Ground state of a quantum graph with three independent loops and three Dirichlet ends

The wires are AB, BC, CE, FG, FH, IJ, DO, HO of length 1; BD, CF, DG, EG, FI, HI, EO of length 2. On each, the Hamiltonian is −d²/dx². At an end marked O, ψ = 0. At the vertices A to J, ψ is continuous and its outgoing slopes add up to zero. Bound the lowest level λ₁.

Bounds are rounded outwards (lower ones down, upper ones up), and the tabulated energies are rounded up. Gaps come from the printed bounds.

The total length is 22, and cutting AB or IJ would isolate a part from O, so rearrangement onto an interval with one free end gives λ₁ ≥ π²/1936 ≥ 0.00509.

The torsion function w solves −w″ = 1. Its vertex values, named after the vertices, obey Σ(own − neighbour's)/ℓ = Σℓ/2, summed over a vertex's wires, of lengths ℓ:

2A − 2B = 1
−2A + 5B − 2C − D = 4
−2B + 5C − 2E − F = 4
−B + 4D − G = 5
−2C + 4E − G = 5
−C + 6F − 2G − 2H − I = 6
−D − E − 2F + 4G = 5
−2F + 5H − I = 4
−F − H + 4I − 2J = 5
−2I + 2J = 1

So (A, B, C, D, E, F, G, H, I, J) = (4949, 4750, 4727, 2806, 3982, 4579, 4484, 3163, 5065, 5264)/398.

wire | ℓ | w, with x from the first end | maximum | ∫w | ∫w²
AB | 1 | 4949/398 − x²/2 | 12.43 at A | 12.27 | 150.53
BC | 1 | 2375/199 + 88x/199 − x²/2 | 12.03 at x = 88/199 | 11.99 | 143.74
BD | 2 | 2375/199 − 287x/199 − x²/2 | 11.93 at B | 19.65 | 197.11
CE | 1 | 4727/398 − 273x/199 − x²/2 | 11.88 at C | 11.02 | 121.83
CF | 2 | 4727/398 + 162x/199 − x²/2 | 12.21 at x = 162/199 | 24.05 | 289.23
DG | 2 | 1403/199 + 1237x/398 − x²/2 | 11.27 at G | 18.98 | 183.19
EG | 2 | 1991/199 + 649x/398 − x²/2 | 11.33 at x = 649/398 | 21.94 | 240.95
FG | 1 | 4579/398 + 52x/199 − x²/2 | 11.54 at x = 52/199 | 11.47 | 131.54
FH | 1 | 4579/398 − 1217x/398 − x²/2 | 11.51 at F | 9.81 | 97.28
FI | 2 | 4579/398 + 641x/398 − x²/2 | 12.80 at x = 641/398 | 24.90 | 310.24
HI | 2 | 3163/398 + 1349x/398 − x²/2 | 12.73 at I | 21.34 | 231.55
IJ | 1 | 5065/398 + x − x²/2 | 13.226 at J | 13.06 | 170.57
DO | 1 | 1403/199 − 2607x/398 − x²/2 | 7.050 at D | 3.61 | 17.16
EO | 2 | 1991/199 − 1593x/398 − x²/2 | 10.01 at E | 10.67 | 73.67
HO | 1 | 3163/398 − 1482x/199 − x²/2 | 7.947 at H | 4.06 | 21.72

For a positive function, the least value of −w″/w is a lower bound (Barta), so λ₁ ≥ 1/max w ≥ 0.07560. As a trial state, w gives λ₁ ≤ ∫w/∫w² ≈ 218.82/2380.3, at most 0.09193.

Grounding one more vertex (ψ = 0 there) gives a lowest level of at most λ₂. The new torsion function peaks at 11.43 for A, 10.28 for B, 8.883 for C, 11.14 for D, 315/32 for E, 6.885 for F, 7.882 for G, 9.732 for H, 9.787 for I and 10.71 for J. With F grounded it has A = 5081/738, B = 2356/369, C = 644/123, D = 151/41, E = 1736/369, G = 1235/369, H = 14/9, I = 34/9, J = 77/18 and peaks at A, so Barta gives λ₂ ≥ 0.145.

With more digits, the energy of w is 218.816/2380.33 ≈ 0.091927, and its variance is 22/2380.33 − 0.091927² ≈ 0.000792. Temple's bound is 0.091927 − 0.000792/(0.145 − 0.091927), so λ₁ ≥ 0.07700, above Barta's 0.07560. Each further step solves −v″ = w and replaces w by v. The table gives its energy and variance, and Temple's bound both with λ₂ ≥ 0.145 and with λ₂ ≥ 0.253, which an exact count of levels proves.

step | upper | variance | lower, with 0.145 | with 0.253 | smaller gap/upper | time so far
1 | 0.09193 | 0.000792 | 0.07700 | 0.08701 | 5.4% | <1 ms
2 | 0.0915253 | 4.2×10⁻⁶ | 0.091446 | 0.091499 | 0.029% | 2 ms
3 | 0.0915104 | 3.3×10⁻⁷ | 0.0915042 | 0.0915083 | 0.0023% | 4 ms
4 | 0.0915087156 | 4.042×10⁻⁸ | 0.09150795 | 0.09150846 | 0.00028% | 7 ms